Choosing N-representability conditions beyond P, Q and G: 11 electrons in 9 orbitals of H₂B···F···NH₂ with F 1.51 Å from B and 2.48 Å from N

The reacting complex H₂B···F···NH₂, with F 1.51 Å from B and 2.48 Å from N, in a straight line. Bond lengths in Å: B–H3 1.17. We keep 11 electrons in 9 localized ROHF/def2-SVP orbitals of the doublet, and freeze the other 14. Filled in the mean field: 1 = sp(F), 2 = σ(F–B), 3 = p(F), 4 = p′(F), 5 = σ(B–H3). Half filled: 6 = p(N). Empty: 7 = p(B), 8 = σ*(F–B), 9 = σ*(B–H3).

H = Σ h_pq E_pq + ½ Σ (pq|rs)(E_pq E_rs − δ_qr E_ps), where E_pq = a_p†a_q + b_p†b_q, and a and b annihilate up and down electrons. Our bounds are for this finite model, defined by these rounded integrals, with h_pq = h_qp, (pq|rs) = (qp|rs) = (rs|pq) and all others zero. Repulsion integrals under 15 were replaced by their mean field. All energies are in millihartree.
h11 = −7116, h22 = −6952, h33 = −6584, h44 = −6672, h55 = −3481, h66 = −2450, h77 = −3517, h88 = −4481, h99 = −2839, h12 = −506, h15 = 3, h16 = 204, h18 = 16, h19 = −17, h23 = 2, h24 = −30, h25 = −62, h26 = −14, h28 = −1160, h29 = 76, h35 = −2, h36 = −1, h37 = 726, h45 = −38, h46 = 1, h49 = 350, h56 = −1, h58 = 246, h59 = −291, h78 = 2, h79 = −1, h89 = 216
(11|11) = 1006, (11|22) = 652, (11|33) = 804, (11|44) = 824, (11|55) = 227, (11|66) = 250, (11|77) = 306, (11|88) = 464, (11|99) = 251, (22|22) = 931, (22|33) = 749, (22|44) = 758, (22|55) = 312, (22|66) = 189, (22|77) = 402, (22|88) = 622, (22|99) = 343, (33|33) = 839, (33|44) = 773, (33|55) = 254, (33|66) = 214, (33|77) = 344, (33|88) = 510, (33|99) = 279, (44|44) = 875, (44|55) = 253, (44|66) = 216, (44|77) = 329, (44|88) = 512, (44|99) = 279, (55|55) = 654, (55|66) = 120, (55|77) = 410, (55|88) = 370, (55|99) = 592, (66|66) = 680, (66|77) = 136, (66|88) = 167, (66|99) = 124, (77|77) = 476, (77|88) = 428, (77|99) = 418, (88|88) = 529, (88|99) = 391, (99|99) = 586
(12|12) = 21, (13|13) = 119, (14|14) = 125, (18|18) = 26, (23|23) = 83, (24|24) = 82, (28|28) = 147, (34|34) = 42, (37|37) = 42, (38|38) = 22, (48|48) = 21, (57|57) = 35, (58|58) = 23, (59|59) = 134, (78|78) = 34, (79|79) = 30, (89|89) = 27
(11|16) = −40, (11|18) = −68, (11|19) = 17, (11|28) = 177, (11|29) = −15, (11|37) = −137, (11|49) = −71, (11|58) = −26, (11|59) = 32, (11|89) = −17, (22|12) = 41, (22|16) = −26, (22|18) = 34, (22|26) = 20, (22|28) = 183, (22|29) = −18, (22|37) = −82, (22|49) = −42, (22|58) = −37, (22|59) = 60, (22|89) = −22, (33|12) = 43, (33|16) = −32, (33|28) = 183, (33|29) = −16, (33|37) = −129, (33|49) = −57, (33|58) = −29, (33|59) = 40, (33|89) = −19, (44|12) = 44, (44|16) = −33, (44|28) = 193, (44|29) = −17, (44|37) = −117, (44|49) = −69, (44|58) = −30, (44|59) = 38, (44|89) = −18, (55|18) = 29, (55|24) = 15, (55|28) = −48, (55|29) = 18, (55|37) = 29, (55|49) = 20, (55|59) = −47, (55|89) = −20, (66|16) = 16, (66|18) = −18, (66|28) = 22, (66|37) = −18, (66|68) = 23, (77|18) = 32, (77|28) = −39, (77|37) = 26, (77|59) = 73, (88|16) = −16, (88|18) = 33, (88|28) = 42, (88|37) = −22, (88|58) = −20, (88|59) = 70, (99|18) = 31, (99|28) = −47, (99|37) = 26, (99|49) = 18, (99|59) = −44
(12|28) = 25, (13|17) = −35, (13|23) = 59, (13|38) = 16, (14|19) = −18, (14|24) = 61, (14|48) = 17, (17|23) = −19, (23|38) = 25, (23|78) = −26, (24|48) = 29, (24|89) = −16, (28|37) = −61, (28|49) = −30, (28|59) = −15, (37|49) = 17, (57|78) = −15, (57|79) = 29, (58|89) = 18

How cheaply can we bound the energy E of the lowest doublet to within 0.7? The variational 2-RDM (two-electron reduced density matrix) lower bound, or bootstrap, is a semidefinite program. Its unknowns are the one- and two-body moments (expectation values), and it minimizes ⟨H⟩ under conditions that the true state meets. The moments that it finds, the minimizer, need not be those of any state. They can be taken real, and averaged over spin rotations. For an open shell, averaging over rotations makes the program smaller but the bound weaker. We start with the sum rules ⟨N⟩ = 11, ⟨E_pq N⟩ = 11⟨E_pq⟩ and ⟨S²⟩ = ¾, and with ⟨O†O⟩ ≥ 0 for every O that removes two electrons (the P condition), adds two (Q) or moves one (G). At each step we try further conditions, going on to larger ones, up to a limit, if none gains much. We shortlist them by their results, and from that list keep the cheapest that meets the target, or else the cheapest that gains at least half as much as the best.

For orbital 1, say, α1 = a1†a1, β1 = b1†b1, α1′ = 1 − α1, n1 = E11, m1 = 2 − n1, q1 = n1 − 1, S1 is its spin, and z1, s1 and d1 project on zero, single and double occupation. A configuration lists the number of electrons in each orbital. The upper bound comes from a truncated configuration-interaction (CI) trial state, here CISDT (up to three electrons moved from 222221000), at −36334.17. Its main configurations, with their weights rounded down, are 222221000 97.3%, 211221110 0.62%, 222201002 0.61%, 202221020 0.48%, 221221100 0.30%, 220221200 0.12%. We build several such states with the help of full CI, which is affordable here, and pick one with a small error. Full CI also guides the search, by showing how much is left to gain. Numbers are computed in floating point unless they are called proved. Proved bounds are rounded outwards. Unproved energies and gains can be off by 1 in their last digit, as we round them so that they add up. Working uses the printed numbers, an expectation value given without working uses the unrounded moments, and a 0 may be a small number rounded.

Step 1. P, Q and G give −36337.89, which leaves a gap of 3.72. We show a few of the moments, rounded, in units of 10⁻⁴. We mostly pick ones that differ a lot from the trial state's, or that a test below depends on.
moment | meaning | trial state | minimizer
d9 | σ*(B–H3) doubly occupied | 61 | 67
m5n7 | holes in σ(B–H3) times electrons in p(B) | 38 | 184
m5n8 | holes in σ(B–H3) times electrons in σ*(F–B) | 10 | 174
m5n9 | holes in σ(B–H3) times electrons in σ*(B–H3) | 248 | 288
S4·S9 | spin correlation of p′(F) and σ*(B–H3) | −9 | −14
S6·S8 | spin correlation of p(N) and σ*(F–B) | 0 | −44
E82E94 | electrons from σ(F–B) to σ*(F–B) and from p′(F) to σ*(B–H3) | 504 | 689
Against the trial state, the minimizer changes the terms of H that move no electrons by +7.9. Among the others, it saves most on moving two electrons from σ(F–B) and p′(F) to σ*(F–B) and σ*(B–H3) (−1.1), then an electron from sp(F) to σ(F–B) (−1.0), then a pair from σ(B–H3) to σ*(B–H3) (−1.0).

Erdahl's T1 condition is ⟨O†O + OO†⟩ ≥ 0 for any sum O of products of three annihilators. The three-body terms cancel. The negative eigenvalues of the whole T1 matrix, over spin orbitals, add up to −1047 in those units, with most weight on products of the orbitals 579 (9%), 589 (6%), 569 (5%) and 268 (4%).

To find the numbered tests, we scan thousands of simple inequalities at the minimizer, and pick a few that it breaks, favouring short ones with a large estimated gain.

(1) The spin of p′(F) can couple to σ*(B–H3) only while that holds one electron, and S4·S9 is −¾ in a singlet and ¼ in a triplet. So S4·S9 ≥ −¾ s9.
⟨¾ s9 + S4·S9⟩ = ¾(12) + (−14) = −5, which is impossible. The trial state gives 2. Mixing in 5/7 ≈ 71% of the trial state would repair it, so alone it can close at most that much of the gap.

(2) X = n7 + n9 − m5 − q6 takes integer values, so X² ≥ X.
⟨X⟩ = ⟨n7 + n9 − m5 − q6⟩ = 224 + 146 − 172 − 12 = 186
⟨X²⟩ = ⟨1 + m5 + n7 + n9 + 2 z5 − s6 + 2 d7 + 2 d9 + 2 m5q6 − 2 m5n7 − 2 m5n9 − 2 q6n7 − 2 q6n9 + 2 n7n9⟩ = 10000 + 172 + 224 + 146 + 2(85) − 9987 + 2(39) + 2(67) + 2(39) − 2(184) − 2(288) − 2(39) − 2(29) + 2(99) = 133
⟨½X(X − 1)⟩ = ½(133) − ½(186) = −26.5, which is impossible. The trial state gives 24.8. So alone it can close at most 26.5/51.3 ≈ 52% of the gap.

Braces limit O to some orbitals. Three sets in braces give the orbitals for each of O's three factors. Doublet or quartet limits O to that spin. We can ask that a few orbitals have a positive reduced density matrix, with only the electron numbers and spins that the other orbitals can complete. Its higher moments are new unknowns, shared with any other condition on those orbitals.
A condition's cost is its number of Lagrange multipliers: one for an equation or inequality, and r(r + 1)/2 for each spin block with r rows, which makes 10044 for P, Q and G. Its least eigenvalue is that of its matrix at the current minimizer, in the moments' units, with a row for each distinct product of operators. Its gain is the rise in the bound when we add it and solve again. A density matrix has a row for each allowed state. Higher moments are chosen to make the least eigenvalue as large as possible, even where kept conditions share them.
To search for good orbitals for a type of condition, we estimate the gains of many choices, solve with up to three of the most promising, and list the best. Other candidates may just take the orbitals of a numbered test. In all we solve with 13 conditions, and list 9.
condition | cost | least eigenvalue | gain
(2) alone | 1 | – | 0.07
(1) alone | 1 | – | 0.06
density matrix of {4,9} | 15 | −0.82 | 0.06
T1 on {5,7,8,9} | 220 | −15 | 0.54
doublet T1 on {5,7}{7,9}{3,5,8,9} | 253 | −16 | 0.35
density matrices of {1,4,9}, {1,6,8}, {2,6,8} and {4,5,9} | 420 | −1.5 | 0.68
quartet T1 on {2,3,4,5,7,8,9} | 630 | −12 | 0.47
density matrix of {5,6,7,9} | 944 | −0.65 | 0.51
T1 on {5,9}{5,7,8,9}{2,4,5,7,8} | 1008 | −17 | 1.04
We keep T1 on {5,7,8,9}, and the gap falls to 3.18.

Step 2. The unit is now 10⁻⁵.
moment | meaning | trial state | minimizer
d9 | σ*(B–H3) doubly occupied | 615 | 664
m5n8 | holes in σ(B–H3) times electrons in σ*(F–B) | 102 | 1838
S4·S9 | spin correlation of p′(F) and σ*(B–H3) | −95 | −123
S6·S8 | spin correlation of p(N) and σ*(F–B) | 1 | −818
E82² | a pair from σ(F–B) to σ*(F–B) | −13525 | −14335

The negative eigenvalues of T1 add up to −8966, led by 268 (8%), 569 (7%), 589 (6%) and 367 (5%).

(3) W = 3 S4·S9 + S7·S9 vanishes unless σ*(B–H3) has an unpaired electron. If only orbital 4 has one too, W ≥ −9/4, and if only 7 has, W ≥ −¾. If both have, W is 1 in the quartet and −1 ± ½√7 in the doublets. So, rounding down, W ≥ −(19/8) s9.
⟨(19/8) s9 + 3 S4·S9 + S7·S9⟩ = (19/8)(101) + 3(−123) + (−4) ≈ −133, which is impossible. The trial state gives 80. So alone it can close at most 133/213 ≈ 62% of the gap.

(4) An odd number of electrons in sp(F) and p′(F) leaves a net spin. With Y = m1 + m4 − 1 and T = S1 + S4 + 2 S9, Y + 2Tz is odd, so its square is at least 1, and averaging over rotations gives 3Y² + 4T² ≥ 3.
⟨Y²⟩ = ⟨1 − m1 − m4 + 2 z1 + 2 z4 + 2 m1m4⟩ = 100000 − 239 − 433 + 2(28) + 2(37) + 2(16) = 99490
⟨T²⟩ = ⟨¾ s1 + ¾ s4 + 3 s9 + 2 S1·S4 + 4 S1·S9 + 4 S4·S9⟩ = ¾(183) + ¾(358) + 3(101) + 2(−2) + 4(−1) + 4(−123) ≈ 209
⟨3Y² + 4T² − 3⟩ = 3(99490) + 4(209) − 300000 = −694, which is impossible. The trial state gives 334.

We solve with 14 conditions, and list 10.
condition | cost | least eigenvalue | gain
(3) alone | 1 | – | 0.08
density matrix of {1,4,9} | 105 | −2.1 | 0.12
density matrix of {4,7,9} | 105 | −2.0 | 0.10
density matrices of {2,6,8} and {4,5,9} | 210 | −18 | 0.62
(4) for every choice of orbitals | 252 | – | 0.08
T1 on {4,5,9}{5,8,9}{2,5,8,9} | 551 | −142 | 0.40
doublet T1 on {5,9}{2,3,5,9}{4,5,7,9} | 595 | −126 | 0.33
quartet T1 on {2,3,4,5,7,8,9} | 630 | −80 | 0.31
T1 on {2,4,5,8,9} | 875 | −143 | 0.42
T1 on {5,9}{5,7,8,9}{2,4,5,7,8} | 1008 | −141 | 0.50
We keep the density matrices of {2,6,8} and {4,5,9}, and the gap falls to 2.56.

Step 3.
moment | meaning | trial state | minimizer
z3 | p(F) empty | 157 | 258
m2m5 | holes in σ(F–B) times holes in σ(B–H3) | 21 | 1085
m5n8 | holes in σ(B–H3) times electrons in σ*(F–B) | 102 | 1400
S3·S7 | spin correlation of p(F) and p(B) | −794 | −922
E82² | a pair from σ(F–B) to σ*(F–B) | −13525 | −14240

T2 is like T1, but for products of a creator followed by two annihilators. The negative eigenvalues of T1 add up to −6365, led by 579 (7%), 569 (5%), 268 (5%) and 259 (5%). Those of T2 add up to −30070, led by 8†59 (3%), 5†59 (2%), 5†56 (2%) and 5†58 (2%).

(5) The spin of p(B) can couple to p(F) only while that holds one electron. So S3·S7 ≥ −¾ s3.
⟨¾ s3 + S3·S7⟩ = ¾(1188) + (−922) = −31, which is impossible. The trial state gives 1.5.

We solve with 23 conditions, and list 12. From a long list like this one we also drop some at random, but never the best of all.
condition | cost | least eigenvalue | gain
(5) alone | 1 | – | 0.02
density matrices of {2,5,8} and {3,5,7} | 210 | −5.5 | 0.13
T1 on {2,5,6,9} | 220 | −117 | 0.03
quartet T1 on {2,3,4,5,7,8,9} | 630 | −61 | 0.18
T1 on {3,5,7,8,9} | 875 | −70 | 0.27
density matrix of {5,7,8,9} | 944 | −5.4 | 0.86
doublet T1 on {5,7,8}{5,7,9}{2,3,5,9} | 990 | −93 | 0.23
T1 on {5,9}{5,7,8,9}{2,4,5,7,8} | 1008 | −82 | 0.25
T1 on {5,7}{6,7,8}{1,2,3,4,6,9} | 2486 | −120 | 0.12
T1 on {3,4,5,7,8,9} | 2695 | −81 | 0.47
quartet T2 on {3,4,5,7,8,9}†{2,5,7,8,9}{3,5,7,8,9} | 4095 | −135 | 0.32
doublet T1 on {4,5,7,9}{2,3,4,7,8,9}{2,3,5,7,8,9} | 5460 | −138 | 0.73
We keep the density matrix of {5,7,8,9}, and the gap falls to 1.70.

Step 4. The unit is now 10⁻⁴.
moment | meaning | trial state | minimizer
n7 | electrons in p(B) | 153 | 189
m1q6 | holes in sp(F) times excess electrons in p(N) | 0 | 2
m5q6 | holes in σ(B–H3) times excess electrons in p(N) | 0 | 35
S5·S6 | spin correlation of σ(B–H3) and p(N) | 0 | 13
E95² | a pair from σ(B–H3) to σ*(B–H3) | −1546 | −1610
Against the trial state, the minimizer changes the terms of H that move no electrons by +5.11. Among the others, it saves most on moving a pair from σ(B–H3) to σ*(B–H3) (−0.85), then a pair from σ(F–B) to σ*(F–B) (−0.79), then an electron from sp(F) to σ(F–B) (−0.67).

The negative eigenvalues of T1 add up to −325, led by 569 (9%), 566 (8%), 289 (7%) and 259 (7%). Those of T2 add up to −1409, led by 5†56 (3%), 8†59 (3%), 5†28 (3%) and 5†38 (2%).

(6) An odd number of electrons in sp(F) and σ(B–H3) leaves a net spin. With Y = m1 + m5 − 2 q6 − 1 and T = S1 + S5, Y + 2Tz is odd, so 3Y² + 4T² ≥ 3.
⟨Y²⟩ = ⟨5 − m1 − m5 + 4 q6 + 2 z1 + 2 z5 − 4 s6 + 2 m1m5 − 4 m1q6 − 4 m5q6⟩ = 50000 − 23 − 177 + 4(8) + 2(3) + 2(80) − 4(9992) + 2(5) − 4(2) − 4(35) = 9892
⟨T²⟩ = ⟨¾ s1 + ¾ s5 + 2 S1·S5⟩ = ¾(18) + ¾(18) + 2(0) = 27
⟨3Y² + 4T² − 3⟩ = 3(9892) + 4(27) − 30000 = −216, which is impossible. The trial state gives 16.8.

T2′ extends T2 by letting each of its two squares add its own single annihilators, on any of the same orbitals, to O.
We solve with 15 conditions, and list 12.
condition | cost | least eigenvalue | gain
density matrix of {1,5,6} | 105 | −1.3 | 0.06
(6) for every choice of orbitals | 252 | – | 0.04
density matrix of {2,3,7,8} | 944 | −0.07 | 0.15
quartet T1 | 3570 | −5.9 | 0.10
doublet T1 on {4,5,7,9}{2,3,4,7,8,9}{2,3,5,7,8,9} | 5460 | −7.4 | 0.23
doublet T1 on {2,3,5,7,9}{2,3,4,7,8,9}{2,3,5,7,8,9} | 5565 | −7.5 | 0.24
doublet T1 on {1,2,3,5,7,9}{1,2,3,4,7,8,9}{1,2,4,5,7,8,9} | 13861 | −8.4 | 0.33
quartet T2 on {1,2,3,4,5,7,8,9}†{2,4,5,7,8,9}{3,4,5,7,8,9} | 14196 | −7.5 | 0.36
T1 on {2,3,5,7,9}{1,2,3,4,7,8,9}{1,2,4,5,7,8,9} | 14420 | −8.4 | 0.33
T1 on {1,2,3,4,5,7,8,9} | 15792 | −8.5 | 0.35
all of T1 | 32490 | −18 | 0.42
T2′ on {3,5,7,8,9}†{2,4,7,8,9}{2,3,4,5,7,8,9} | 33730 | −11 | 0.39
We keep doublet T1 on {4,5,7,9}{2,3,4,7,8,9}{2,3,5,7,8,9}, and the gap falls to 1.47.

Step 5. The unit is now 10⁻⁵.
moment | meaning | trial state | minimizer
m2n8 | holes in σ(F–B) times electrons in σ*(F–B) | 2916 | 3131
m3n7 | holes in p(F) times electrons in p(B) | 1631 | 1885
S3·S6 | spin correlation of p(F) and p(N) | 0 | 233
S6·S7 | spin correlation of p(N) and p(B) | 0 | −159
E82² | a pair from σ(F–B) to σ*(F–B) | −13525 | −14105

The negative eigenvalues of T1 add up to −2297, led by 569 (15%), 378 (8%), 566 (7%) and 367 (6%). Those of T2 add up to −11041, led by 5†56 (4%), 8†59 (4%), 6†28 (3%) and 6†59 (3%).

(7) An odd number of electrons in σ(F–B), p(F), p(B) and σ*(F–B) leaves a net spin. With Y = m2 + m3 − n7 − n8 + 1 and T = S2 − S3 − S7 + S8, Y + 2Tz is odd, so 3Y² + 4T² ≥ 3.
⟨Y²⟩ = ⟨1 + 3 m2 + 3 m3 − n7 − n8 + 2 z2 + 2 z3 + 2 d7 + 2 d8 + 2 m2m3 − 2 m2n7 − 2 m2n8 − 2 m3n7 − 2 m3n8 + 2 n7n8⟩ = 100000 + 3(1995) + 3(1526) − 1832 − 2305 + 2(538) + 2(205) + 2(301) + 2(709) + 2(739) − 2(881) − 2(3131) − 2(1885) − 2(950) + 2(955) = 99626
⟨T²⟩ = ⟨¾ s2 + ¾ s3 + ¾ s7 + ¾ s8 − 2 S2·S3 − 2 S2·S7 + 2 S2·S8 + 2 S3·S7 − 2 S3·S8 − 2 S7·S8⟩ = ¾(919) + ¾(1116) + ¾(1229) + ¾(887) − 2(−13) − 2(16) + 2(−592) + 2(−872) − 2(10) − 2(−10) ≈ 179
⟨3Y² + 4T² − 3⟩ = 3(99626) + 4(179) − 300000 = −406, which is impossible. The trial state gives 152. So alone it can close at most 406/558 ≈ 73% of the gap.

We solve with 9 conditions, and list 7.
condition | cost | least eigenvalue | gain
(7) alone | 1 | – | 0.01
density matrix of {3,5,7,9} | 944 | −0.46 | 0.14
density matrix of {2,3,7,8} | 944 | −0.45 | 0.10
quartet T1 | 3570 | −36 | 0.02
T1 on {1,2,3,4,5,6,9} | 6958 | −114 | 0.03
T2 on {1,2,3,4,5,8,9}†{2,5,7,9}{3,4,5,9} | 23492 | −27 | 0.15
all of T1 | 32490 | −243 | 0.19
We keep the density matrix of {3,5,7,9}, and the gap falls to 1.33.

Step 6. The unit is now 10⁻⁴.
moment | meaning | trial state | minimizer
m1q6 | holes in sp(F) times excess electrons in p(N) | 0 | 2
m5q6 | holes in σ(B–H3) times excess electrons in p(N) | 0 | 21
S3·S6 | spin correlation of p(F) and p(N) | 0 | 19
S6·S9 | spin correlation of p(N) and σ*(B–H3) | 0 | −11
E82² | a pair from σ(F–B) to σ*(F–B) | −1352 | −1408

The negative eigenvalues of T1 add up to −232, led by 569 (11%), 367 (8%), 378 (7%) and 566 (7%).

(8) An odd number of electrons in sp(F) and σ(B–H3) leaves a net spin. With Y = m1 + m5 − 2 q6 − 1 and T = S1 − S5, Y + 2Tz is odd, so 3Y² + 4T² ≥ 3.
⟨Y²⟩ = ⟨5 − m1 − m5 + 4 q6 + 2 z1 + 2 z5 − 4 s6 + 2 m1m5 − 4 m1q6 − 4 m5q6⟩ = 50000 − 23 − 167 + 4(6) + 2(3) + 2(78) − 4(9994) + 2(6) − 4(2) − 4(21) = 9940
⟨T²⟩ = ⟨¾ s1 + ¾ s5 − 2 S1·S5⟩ = ¾(17) + ¾(11) − 2(0) = 21
⟨3Y² + 4T² − 3⟩ = 3(9940) + 4(21) − 30000 = −96, which is impossible. The trial state gives 17.7. So alone it can close at most 96/113.7 ≈ 84% of the gap.

condition | cost | least eigenvalue | gain
(8) alone | 1 | – | 0.01
(8) for every choice of orbitals | 252 | – | 0.01
quartet T1 | 3570 | −5.3 | 0.03
doublet T1 | 28920 | −14 | 0.16
all of T1 | 32490 | −14 | 0.18
We keep doublet T1, and the gap falls to 1.17.

Step 7. The unit is now 10⁻⁵.
moment | meaning | trial state | minimizer
d8 | σ*(F–B) doubly occupied | 639 | 690
S2·S6 | spin correlation of σ(F–B) and p(N) | −1 | −79
S3·S6 | spin correlation of p(F) and p(N) | 0 | 116
E82² | a pair from σ(F–B) to σ*(F–B) | −13525 | −14000
E95² | a pair from σ(B–H3) to σ*(B–H3) | −15461 | −16000
Against the trial state, the minimizer changes the terms of H that move no electrons by +3.96. Among the others, it saves most on moving a pair from σ(B–H3) to σ*(B–H3) (−0.72), then a pair from σ(F–B) to σ*(F–B) (−0.70), then two electrons from σ(F–B) and p(F) to p(B) and σ*(F–B) (−0.52).

The negative eigenvalues of T1 add up to −121, led by 359 (29%), 268 (20%), 459 (16%) and 259 (11%). Those of T2 add up to −3095, led by 6†28 (4%), 9†89 (3%), 9†79 (3%) and 9†29 (3%).

(9) This tests the spins and occupations of σ(F–B), p(N) and σ*(F–B) with the T2 operators u = b1†a1a6, v = b2†a2a6 and w = b8†a6a8, writing (u,v) for ⟨u†v + vu†⟩.
(u,u) = ⟨α1β1′α6 + α1′β1α6′⟩ = ⟨½ m1 − z1 + ⅔ S1·S6⟩ = ½(221) − 27 + ⅔(−12) = 75.5
(v,v) = ⟨α2β2′α6 + α2′β2α6′⟩ = ⟨½ m2 − z2 + ⅔ S2·S6⟩ = ½(1972) − 529 + ⅔(−79) ≈ 404
(w,w) = ⟨α6α8β8′ + α6′α8′β8⟩ = ⟨½ n8 − d8 + ⅔ S6·S8⟩ = ½(2271) − 690 + ⅔(−72) = 397.5
(u,v) = ⟨−a1†b2†b1a2⟩ = ⟨⅔ S1·S2⟩ = ⅔(−57) = −38
(u,w) = ⟨a1†b8†b1a8⟩ = ⟨−⅔ S1·S8⟩ = −⅔(−58) ≈ 39
(v,w) = ⟨a2†b8†b2a8⟩ = ⟨−⅔ S2·S8⟩ = −⅔(−596) ≈ 397
For O = u + v − w, (O,O) = 75.5 + 404 + 397.5 + 2(−38) − 2(39) − 2(397) = −71, which is impossible. The trial state gives 20.4.

condition | cost | least eigenvalue | gain
density matrices of {1,2,8}, {3,6,7}, {4,6,9} and {5,6,9} | 420 | −4.2 | 0.01
density matrix of {1,2,6,8} | 944 | −0.59 | 0.06
T2 on {1,2,6,8} | 2380 | −37 | 0.03
quartet T1 | 3570 | −10 | 0.02
T1 on {1,2,3,4,5,7,8,9} | 15792 | −10 | 0.02
We keep the density matrix of {1,2,6,8}, and the gap falls to 1.11.

We stop here, as the program now has too many unknowns.

These seven additions cost 37642, and fall short of the target. Leaving out each addition in turn would lose 0.00, 0.04, 0.22, 0.00, 0.12, 0.16 and 0.06. For comparison, P, Q and G would leave 1.70 with all of T1 at a cost of 32490, or 0.43 with all of T2′ at a cost of 332028.

For the member of the multiplet with Sz = S, which S₊ annihilates, instead of the average over rotations, P, Q and G alone would cost 29151 and leave an energy gap of 3.36.

For the conditions that we kept, the Lagrange multipliers write H as a constant plus terms with nonnegative expectation values (a sum-of-squares certificate, too long to print). Rounding them and the trial state, checking in exact arithmetic and rounding the result outwards proves −36335.29 ≤ E ≤ −36334.17.
Evaluating the certificate in the trial state shows where the remaining gap is, rounded so as to add up: 0.02 in P, 0.17 in Q, 0.44 in G, 0.08 in the density matrices of {2,6,8} and {4,5,9}, 0.17 in the density matrix of {5,7,8,9}, 0.05 in the density matrix of {3,5,7,9}, 0.16 in doublet T1 and 0.02 in the density matrix of {1,2,6,8}. The other conditions have under 0.01 each. Full CI gives −36334.53, so 0.36 of the gap is the trial state's own error.